Charge transfer with three strictly correlated electrons on 7 sites of a diamond lattice

A finite lattice model has three electrons, at most two per site. With coordinates in units of 1/√3, the sites are A (0,0,0), B (2,2,0), C (4,4,0), D (1,1,1), E (3,3,1), F (2,4,2), G (3,5,3). The screened pair energy 200 exp(−r/2)/r is rounded to w = 121, 54, 40, 23, 17, 12, 8 at squared distances r² = 1, 8/3, 11/3, 19/3, 8, 32/3, 43/3. A pair on one site has w = 180. For 0 ≤ x ≤ 0.85 the mean occupations are ρ = A 0.65, B 0.4, C 0.2, D 0.45, E x, F 0.45, G 0.85 − x. A plan is a mixture of configurations (lists of occupied sites) with these means, and V(x) is the least mean repulsion of any plan.

The pair energies are
    A   B   C   D   E   F   G
A 180  54  12 121  23  17   8
B     180  54 121 121  54  23
C         180  23 121  54  40
D             180  54  40  17
E                 180 121  54
F                     180 121
G                         180

Lower bounds. For a potential u on the sites, let c be the least of repulsion minus summed u over the 77 configurations. Averaging over a plan gives V(x) ≥ c + Σ u_i ρ_i(x), a line of slope u_E − u_G. Each u below is optimal at the stated x, and a configuration that attains c is in brackets.
1. At x = 0, u = (63, 37, 0, 95, 37, 98, 63) has c = 85 − 163 = −78 (ABG) and Σuρ = 196.15 − 26x, so V ≥ 118.15 − 26x.
2. At x = 0.85, u = (73, 135, 65, 135, 163, 90, 0) has c = 198 − 371 = −173 (ABE) and Σuρ = 215.7 + 163x, so V ≥ 42.7 + 163x.
3. Lines 1 and 2 cross at x ≈ 0.40, where u = (73, 60, 12, 113, 60, 40, 0) has c = 125 − 173 = −48 (ABF) and Σuρ = 142.7 + 60x, so V ≥ 94.7 + 60x.
4. Lines 1 and 3 cross at x ≈ 0.27, where u = (61, 48, 0, 101, 48, 101, 61) has c = 125 − 210 = −85 (ABF) and Σuρ = 201.6 − 13x, so V ≥ 116.6 − 13x.
5. Lines 2 and 3 cross at x ≈ 0.50, where u = (73, 112, 64, 113, 141, 69, 0) has c = 120 − 249 = −129 (ABC) and Σuρ = 186.95 + 141x, so V ≥ 57.95 + 141x.
6. Lines 1 and 4 cross at x ≈ 0.12, where u = (61, 39, 0, 95, 39, 98, 61) has c = 85 − 161 = −76 (ABG) and Σuρ = 193.95 − 22x, so V ≥ 117.95 − 22x.
7. Lines 3 and 5 cross at x ≈ 0.45, where u = (73, 83, 35, 113, 83, 40, 0) has c = 120 − 191 = −71 (ABC) and Σuρ = 156.5 + 83x, so V ≥ 85.5 + 83x.
8. Lines 2 and 5 cross at x ≈ 0.69, where u = (73, 115, 65, 115, 143, 70, 0) has c = 120 − 253 = −133 (ABC) and Σuρ = 189.7 + 143x, so V ≥ 56.7 + 143x.

Upper bounds. At both ends, and wherever the highest line changes, a plan attains it:
x = 0: 0.4 ABG + 0.2 DFG + 0.15 CDG + 0.1 ADF + 0.1 AFG + 0.05 ACF costs 0.4·85 + 0.2·178 + 0.15·80 + 0.1·178 + 0.1·146 + 0.05·83 = 118.15.
Lines 1 and 6, x = 0.2/4 = 0.05: 0.4 ABG + 0.25 DFG + 0.1 ACF + 0.1 ADF + 0.1 CDG + 0.05 AEG costs 0.4·85 + 0.25·178 + 0.1·83 + 0.1·178 + 0.1·80 + 0.05·85 = 116.85.
Lines 6 and 4, x = 1.35/9 = 0.15: 0.4 ABG + 0.2 CDF + 0.15 AEG + 0.15 DFG + 0.1 ADF costs 0.4·85 + 0.2·117 + 0.15·85 + 0.15·178 + 0.1·178 = 114.65.
Lines 4 and 3, x = 21.9/73 = 0.3: 0.25 ABG + 0.2 CDF + 0.15 ABF + 0.15 AEG + 0.15 DEG + 0.1 ADF costs 0.25·85 + 0.2·117 + 0.15·125 + 0.15·85 + 0.15·125 + 0.1·178 = 112.7.
Lines 3 and 7, x = 9.2/23 = 0.4: 0.25 ABF + 0.2 CDF + 0.15 ABG + 0.15 AEG + 0.15 DEG + 0.1 ADE costs 0.25·125 + 0.2·117 + 0.15·85 + 0.15·85 + 0.15·125 + 0.1·198 = 118.7.
Lines 7 and 5, x = 27.55/58 = 0.475: 0.325 ABF + 0.225 DEG + 0.15 AEG + 0.125 CDF + 0.1 ADE + 0.075 ABC costs 0.325·125 + 0.225·125 + 0.15·85 + 0.125·117 + 0.1·198 + 0.075·120 = 124.925.
Lines 5 and 8, x = 1.25/2 = 0.625: 0.325 ABF + 0.225 DEG + 0.15 AEE + 0.125 CDF + 0.1 ADE + 0.075 ABC costs 0.325·125 + 0.225·125 + 0.15·226 + 0.125·117 + 0.1·198 + 0.075·120 = 146.075.
Lines 8 and 2, x = 14/20 = 0.7: 0.25 ABF + 0.2 CDF + 0.15 ABE + 0.15 AEE + 0.15 DEG + 0.1 ADE costs 0.25·125 + 0.2·117 + 0.15·198 + 0.15·226 + 0.15·125 + 0.1·198 = 156.8.
x = 0.85: 0.3 ABE + 0.2 CDF + 0.15 AEE + 0.15 DEF + 0.1 ABF + 0.1 ADE costs 0.3·198 + 0.2·117 + 0.15·226 + 0.15·215 + 0.1·125 + 0.1·198 = 181.25.
Mixing neighbouring plans attains it in between, so V is exact throughout. Its greatest sag below its end-to-end chord is 29.14, and relative to that the largest gap was 37% with 2 lines, 14% with 3 or 4, 4.2% with 5 or 6 and 0.47% with 7.

At a kink two potentials are optimal, so their difference stops a combination of counts n from fluctuating:
x | slope | in every optimal plan
0.05 | −26 → −22 | n(BE) − n(AG) = −1
0.15 | −22 → −13 | 3n(BE) + 2n(D) + n(F) = 3, and also n(BDE) = 1
0.3 | −13 → 60 | n(FG) = 1
0.4 | 60 → 83 | n(BCE) = 1
0.475 | 83 → 141 | 2n(E) + n(BCF) = 2
0.625 | 141 → 143 | 3n(B) + 2n(DE) + n(CF) = 4
0.7 | 143 → 163 | n(ACG) = 1
For any bias b between −13 and 60, V(x) − bx is least at x = 0.3.